A two-dimensional donor in a disc with a magnetic field: Temple and Lehmann bounds

In effective atomic units, H = ½(−i∇ + A)² − 1/r acts in the 2D continuum region r < 2, with ψ = 0 at r = 2. The vector potential A_φ = ½r describes a uniform field B = 1. States go as e^(imφ). Enclose E, the lowest level with m = −1. Levels are counted within that sector.

Bounds, including intermediate ones, are rounded outwards (lower ones down, upper ones up). Gaps and percentages come from the printed numbers.

If E < ρ ≤ E₂, the second level, then (H − E)(H − ρ) ≥ 0. That gives Temple's E ≥ ⟨H⟩ − variance/(ρ − ⟨H⟩) whenever ⟨H⟩ < ρ. Here ½(m/r + A_φ)² = 0.5/r² − 0.5 + 0.125r². The terms −0.5 + 0.125r² are at least −0.5. Removing the wall at r = 2 lowers every level, to the Coulomb level n = 1 + 3/2 = 5/2, so E₂ ≥ −1²/(2·2.5²) − 0.5 = −0.5800. A share 0.19 of the kinetic energy holds −1/r above its level n = 3/2, −(2/9)/0.19. The other 0.81 sees the empty cavity, whose second level exceeds 6.152, so E₂ ≥ 0.81·6.152 − (2/9)/0.19 − 0.5 ≥ 3.313. The tangent 1/r ≤ (7/32)/r² + 8/7 turns the empty cavity's Bessel order 1 into 3/4. That function's second positive zero exceeds 6.652, so E₂ ≥ 6.652²/8 − 8/7 − 0.5 ≥ 3.888. Rounding down, take ρ = 3.8.

Put r = 2x and write the radial function as r f(x). On 0 < x < 1,
  Hf = [−x f″ − 3f′ − (4 + 4x − 4x³)f]/(8x).
The measure is x³ dx, and f needs f(1) = 0. The first three basis functions are
  f₁ = 1 − x,  Hf₁ = −(1/8)/x + ½x + ½x² − ½x³
  f₂ = x − x²,  Hf₂ = −(3/8)/x + 1/2 + ½x² + ½x³ − ½x⁴
  f₃ = x² − x³,  Hf₃ = −1 + (11/8)x + ½x³ + ½x⁴ − ½x⁵
i, j | ⟨fᵢ, fⱼ⟩ | ⟨fᵢ, Hfⱼ⟩ | ⟨Hfᵢ, Hfⱼ⟩
1, 1 | 1/60 | 31/3360 | 191/8064
1, 2 | 1/105 | 11/1440 | 15349/443520
2, 2 | 1/168 | 83/10080 | 3379/63360
1, 3 | 1/168 | 31/5040 | 6973/177408
2, 3 | 1/252 | 17/2310 | 141371/2306304
3, 3 | 1/360 | 313/44352 | 61387/823680

Alone, f₁ has ⟨H⟩ = 31/56 ≈ 0.5536 and variance 1.1147. Subtracting 1.1147/3.2464 ≈ 0.3434 gives E ≥ 0.210.
The 2×2 secular equation 432ε² − 2370ε + 895 = 0 has roots 0.40798 and 5.0782 (rounded up), so E ≤ 0.40798. Lehmann's vector, which maximizes the Temple bound, is near
  f = 5f₁ − 3f₂ = 5 − 8x + 3x²,
  Hf = (1/2)/x − 3/2 + (5/2)x + x² − 4x³ + (3/2)x⁴,
with ⟨H⟩ = 127/310 ≈ 0.409677 and variance 0.01584. Subtracting 0.01584/3.390 ≈ 0.004673 gives E ≥ 0.40500.
The 3×3 secular equation 23232ε³ − 425040ε² + 1592326ε − 580373 = 0 has roots 0.40791, 4.6140 and 13.274 (rounded up), so E ≤ 0.40791. Lehmann's vector is near
  f = 7f₁ − 3f₂ − f₃ = 7 − 10x + 2x² + x³,
  Hf = (1/4)/x − 1/2 + (17/8)x + 2x² − (11/2)x³ + x⁴ + ½x⁵,
with ⟨H⟩ = 37801/91696 ≈ 0.412243 and variance 0.02136. Subtracting 0.02136/3.388 ≈ 0.006305 gives E ≥ 0.40593.

More polynomials close the gap, which is given relative to Δ = E₂ − E ≈ 4.07:
functions | Ritz upper | Temple with Ritz's vector | Lehmann lower | gap/Δ | seconds
1 | 0.56 | 0.21 | 0.21 | 0.086 | 0.002
2 | 0.4080 | 0.4041 | 0.4052 | 6.9e-4 | 0.002
3 | 0.4080 | 0.4033 | 0.4059 | 5.2e-4 | 0.003
4 | 0.407503 | 0.407469 | 0.407488 | 3.7e-6 | 0.004
6 | 0.407501055 | 0.407500917 | 0.407500994 | 1.5e-8 | 0.007

The lower bound that each floor gives, with three functions (the last is min Hψ/ψ for a polynomial with one node):
floor | ρ | Lehmann
free atom | −0.58 | no bound
shared kinetic energy | 3.313 | 0.40524
inverse-square tangent | 3.888 | 0.40612
local energy | 4.48 | 0.40722
At ρ = 3.8, raising the lower bound from 0.4059 to 0.407500994 closes 76% of the 3-function gap.

Local-energy bounds on the same level with ∂ψ/∂r = −σψ at r = 2:
σ | lower | upper
0 | −0.5393 | −0.5392
0.5 | −0.3191 | −0.3190
5 | 0.2031 | 0.2032
∞ (ψ = 0) | 0.4075 | 0.4076
The level crosses zero between σ = 0.5 and 5.